A lower bound worked in full for the cyclobutadiene radical cation (C₄H₄⁺), (3e, 4o)

The model geometry is planar D2h, with these bond lengths in Å: C1–C2, C3–C4 1.38; C1–C4, C2–C3 1.50; C1–H1, C2–H2, C3–H3, C4–H4 1.09. Angle: H1–C1–C2 135°. H is the Coulomb Hamiltonian of 3 electrons in the 4 natural orbitals of a ²B₂g CASSCF/cc-pVDZ solution, with 12 inner orbitals (4 ag, 2 b₃g, 3 b₁u, 3 b₂u) kept full.

Orbitals (D2h labels; main atomic weights):
1 (b₃u): π(C–C); C 2p 99%
2 (b₂g), 3 (b₁g): mixed π; C 2p 99%
4 (au): π*(C–C); C 2p 100%

With E_pq = Σ_σ a†_pσ a_qσ, and leaving out the constant energy of the nuclei and inner orbitals, H = Σ h_pq E_pq + ½ Σ (pq|rs)(E_pq E_rs − δ_qr E_ps). The integrals below, rounded to whole millihartrees (mEh), define this finite model, whose lower bounds say nothing about the continuum. Those not related to them by permutation symmetry are zero.
h₁₁ = −1421, h₂₂ = −1181, h₃₃ = −1133, h₄₄ = −915
(11|11) = 382, (22|22) = 361, (33|33) = 386, (44|44) = 389, (11|22) = 365, (11|33) = 377, (11|44) = 373, (22|33) = 362, (22|44) = 368, (33|44) = 383
(12|12) = 96, (13|13) = 91, (14|14) = 55, (23|23) = 53, (24|24) = 91, (34|34) = 108
(12|34) = 97, (13|24) = 87, (14|23) = 54

Enclose its lowest doublet energy E by a trial state and a certificate short enough to check.

Energy bounds are rounded outwards (lower ones down, upper ones up), and floors on eigenvalues and the certificate's constant are rounded down. Gaps come from the printed energies.

The determinant Φ with occupations |2100⟩ has E₀ = 2h₁₁ + h₂₂ + (11|11) + 2(11|22) − (12|12) = −3007. These orthogonal functions have its spin:
E₃₁²Φ/2, with coupling to Φ (13|13) = 91, lies −2h₁₁ + 2h₃₃ − (11|11) + (33|33) − 2(11|22) + 2(22|33) + (12|12) − (23|23) = 617 above it
E₃₁E₄₂Φ, with squared norm 2 and coupling to Φ 2(13|24) − (14|23) = 120
E₄₁²Φ/2, with coupling to Φ (14|14) = 55
On Φ and these, H − E₀ has the lower triangle [0; 91, 617; 120, 77, 1361; 55, 108, −151, 1030]. The coefficients 1, −0.12, −0.08, −0.05 give E ≤ −3007 − 24.8034/1.0297 ≤ −3031.08. Full CI, which is numerically exact, gives E ≤ −3039.929, so the correlation energy E₀ − E is 32.929 mEh.

On 3 electrons, H is a sum over pairs of K = (h + h′)/2 + v, where h and h′ act on the pair's two electrons and v is their repulsion. A doublet has on average 1.5 singlet and 1.5 triplet pairs. Each costs at least K's lowest eigenvalue for its spin (the D condition). The normalized pair 11 has 2×(−1421)/2 + 382 = −1039.0, and 12 has (−1421 − 1181)/2 + 365 ± 96. Here are K's blocks, as rounded lower triangles, each with a floor on its eigenvalues that was proved by exact elimination.
Singlet 11, 22, 33, 44: [−1039.0; 96.0, −820.0; 91.0, 53.0, −747.0; 55.0, 91.0, 108.0, −526.0] ≥ −1089.0
Singlet 12, 34: [−840.0; 141.0, −533.0] ≥ −895.0
Singlet 13, 24: [−809.0; 151.0, −589.0] ≥ −885.9
Singlet 14, 23: [−740.0; 184.0, −742.0] ≥ −925.1
Triplet 12, 34: [−1032.0; 33.0, −749.0] ≥ −1035.8
Triplet 13, 24: [−991.0; 43.0, −771.0] ≥ −999.2
Triplet 14, 23: [−850.0; 10.0, −848.0] ≥ −859.1
So E ≥ −1.5×1089.0 − 1.5×1035.8 = −3187.2, a gap of 447% of the correlation energy.

Holes give the Q condition. The full shell has the Fock elements F₁₁ = −1421 + 382 + 2×365 − 96 + 2×377 − 91 + 2×373 − 55 = 949, F₂₂ = −1181 + 361 + 2×365 − 96 + 2×362 − 53 + 2×368 − 91 = 1130, F₃₃ = −1133 + 386 + 2×377 − 91 + 2×362 − 53 + 2×383 − 108 = 1245 and F₄₄ = −915 + 389 + 2×373 − 55 + 2×368 − 91 + 2×383 − 108 = 1468, and the energy tr(h + F) = 142. Its 5 holes have −F for h and the same repulsion, and form 4 singlet and 6 triplet pairs.
Singlet 11, 22, 33, 44: [−92.5; 96.0, −204.0; 91.0, 53.0, −236.5; 55.0, 91.0, 108.0, −345.0] ≥ −425.7
Singlet 12, 34: [−58.8; 141.0, −187.3] ≥ −278.0
Singlet 13, 24: [−80.5; 151.0, −190.5] ≥ −296.3
Singlet 14, 23: [−176.3; 184.0, −178.8] ≥ −361.6
Triplet 12, 34: [−250.8; 33.0, −403.3] ≥ −410.2
Triplet 13, 24: [−262.5; 43.0, −372.5] ≥ −387.4
Triplet 14, 23: [−286.3; 10.0, −284.8] ≥ −295.6
So E ≥ 142 − 4×425.7 − 6×410.2 = −4022.0, a gap of 2982%.

Subtracting squares first does better. Let γ_pq = ⟨E_pq⟩ and Γ_pq,rs = Σ_στ ⟨a†_pσ a†_qτ a_sτ a_rσ⟩ = Γ_qp,sr = Γ_rs,pq in a real state, so that ⟨H⟩ = Σ h_pq γ_pq + ½ Σ (pr|qs) Γ_pq,rs. ‖B‖² is ⟨B†B⟩ summed over any spin components, P†_pq = a†_p↑a†_q↓ + a†_q↑a†_p↓ (one term if p = q), and σ_pq = a†_p σ a_q with Pauli's matrices.
s₁ = ‖σ₁₁ + 0.25σ₃₃‖² = 3γ₁₁ + 0.1875γ₃₃ − 3Γ₁₁,₁₁ − 0.5Γ₁₃,₁₃ − Γ₁₃,₃₁ − 0.1875Γ₃₃,₃₃
s₂ = ‖P†₁₁ + 0.55P†₂₂ + 0.16P†₃₃ + 0.06P†₄₄‖² = 1.3317 − γ₁₁ − 0.3025γ₂₂ − 0.0256γ₃₃ − 0.0036γ₄₄ + 0.5Γ₁₁,₁₁ + 0.15125Γ₂₂,₂₂ + 0.0128Γ₃₃,₃₃ + 0.0018Γ₄₄,₄₄ + 0.55Γ₁₁,₂₂ + 0.16Γ₁₁,₃₃ + 0.06Γ₁₁,₄₄ + 0.088Γ₂₂,₃₃ + 0.033Γ₂₂,₄₄ + 0.0096Γ₃₃,₄₄
s₃ = ‖E₁₃ + 0.34E₂₄ + 0.2E₄₂ + 0.19E₃₁‖² = 0.0361γ₁₁ + 0.04γ₂₂ + γ₃₃ + 0.1156γ₄₄ + 1.0361Γ₁₃,₃₁ + 0.1556Γ₂₄,₄₂ + 0.38Γ₁₁,₃₃ + 0.5292Γ₁₂,₃₄ + 0.756Γ₁₄,₃₂ + 0.136Γ₂₂,₄₄
s₄ = ‖E₁₂ + 0.39E₃₄ + 0.19E₄₃ + 0.07E₂₁‖² = 0.0049γ₁₁ + γ₂₂ + 0.0361γ₃₃ + 0.1521γ₄₄ + 1.0049Γ₁₂,₂₁ + 0.1882Γ₃₄,₄₃ + 0.14Γ₁₁,₂₂ + 0.4346Γ₁₃,₂₄ + 0.8066Γ₁₄,₂₃ + 0.1482Γ₃₃,₄₄
s₅ = ‖σ₃₄ + 0.24σ₄₃‖² = 0.1728γ₃₃ + 3γ₄₄ − 2.1152Γ₃₄,₃₄ − 1.0576Γ₃₄,₄₃ − 1.44Γ₃₃,₄₄

In ⟨H⟩ − 24.9s₁ − 126.4s₂ − 99.9s₃ − 99s₄ − 55.6s₅, these coefficients change:
constant: −1.3317×126.4 ≥ −168.33
γ₁₁: −1421 − 3×24.9 + 126.4 − 0.0361×99.9 − 0.0049×99 ≈ −1373.39
γ₂₂: −1181 + 0.3025×126.4 − 0.04×99.9 − 99 = −1245.76
γ₃₃: −1133 − 0.1875×24.9 + 0.0256×126.4 − 99.9 − 0.0361×99 − 0.1728×55.6 ≈ −1247.51
γ₄₄: −915 + 0.0036×126.4 − 0.1156×99.9 − 0.1521×99 − 3×55.6 ≈ −1107.95
Γ₁₁,₁₁: 191 + 3×24.9 − 0.5×126.4 = 202.5
Γ₁₂,₂₁: 96 − 1.0049×99 ≈ −3.49
Γ₁₃,₁₃: 377 + 0.5×24.9 = 389.45
Γ₁₃,₃₁: 91 + 24.9 − 1.0361×99.9 ≈ 12.39
Γ₂₂,₂₂: 180.5 − 0.15125×126.4 ≈ 161.38
Γ₂₄,₄₂: 91 − 0.1556×99.9 ≈ 75.46
Γ₃₃,₃₃: 193 + 0.1875×24.9 − 0.0128×126.4 ≈ 196.05
Γ₃₄,₃₄: 383 + 2.1152×55.6 ≈ 500.61
Γ₃₄,₄₃: 108 − 0.1882×99 + 1.0576×55.6 ≈ 148.17
Γ₄₄,₄₄: 194.5 − 0.0018×126.4 ≈ 194.27
Γ₁₁,₂₂: 96 − 0.55×126.4 − 0.14×99 = 12.62
Γ₁₁,₃₃: 91 − 0.16×126.4 − 0.38×99.9 ≈ 32.81
Γ₁₁,₄₄: 55 − 0.06×126.4 ≈ 47.42
Γ₁₂,₃₄: 174 − 0.5292×99.9 ≈ 121.13
Γ₁₃,₂₄: 194 − 0.4346×99 ≈ 150.97
Γ₁₄,₂₃: 194 − 0.8066×99 ≈ 114.15
Γ₁₄,₃₂: 174 − 0.756×99.9 ≈ 98.48
Γ₂₂,₃₃: 53 − 0.088×126.4 ≈ 41.88
Γ₂₂,₄₄: 91 − 0.033×126.4 − 0.136×99.9 ≈ 73.24
Γ₃₃,₄₄: 108 − 0.0096×126.4 − 0.1482×99 + 1.44×55.6 ≈ 172.18
Sharing each, unrounded, among its equal moments gives new integrals, and a new K.
Singlet 11, 22, 33, 44: [−968.39; 12.62, −923.00; 32.81, 41.88, −855.41; 47.42, 73.24, 172.18, −719.41] ≥ −977.31
Singlet 12, 34: [−948.06; 114.57, −528.96] ≥ −977.34
Singlet 13, 24: [−908.61; 129.49, −733.40] ≥ −977.35
Singlet 14, 23: [−812.67; 106.31, −831.64] ≥ −928.89
Triplet 12, 34: [−941.09; 6.57, −825.30] ≥ −941.47
Triplet 13, 24: [−933.40; 21.49, −884.31] ≥ −941.48
Triplet 14, 23: [−922.67; 7.84, −937.64] ≥ −941.00
So E ≥ −168.33 − 1.5×977.35 − 1.5×941.48 ≥ −3046.58, a gap of 20%, and with the short trial state −3046.58 ≤ E ≤ −3031.08.

What each square buys, with the weights optimized afresh each time:
square | E ≥ with those up to it | E ≥ with all but it
s₁ | −3117.2 | −3080.4
s₂ | −3097.2 | −3082.9
s₃ | −3081.4 | −3096.7
s₄ | −3049.6 | −3081.4
s₅ | −3046.5 | −3049.6

A semidefinite program over all squares of aa, a†a† and a†a (DQG) certifies −3046.16 (a gap of 19%, in 0.03 s). Adding T1 and T2′, the sums of two squares of cubic operators whose three-electron terms cancel, gives −3040.072 (a gap of 0.43%, in 0.08 s).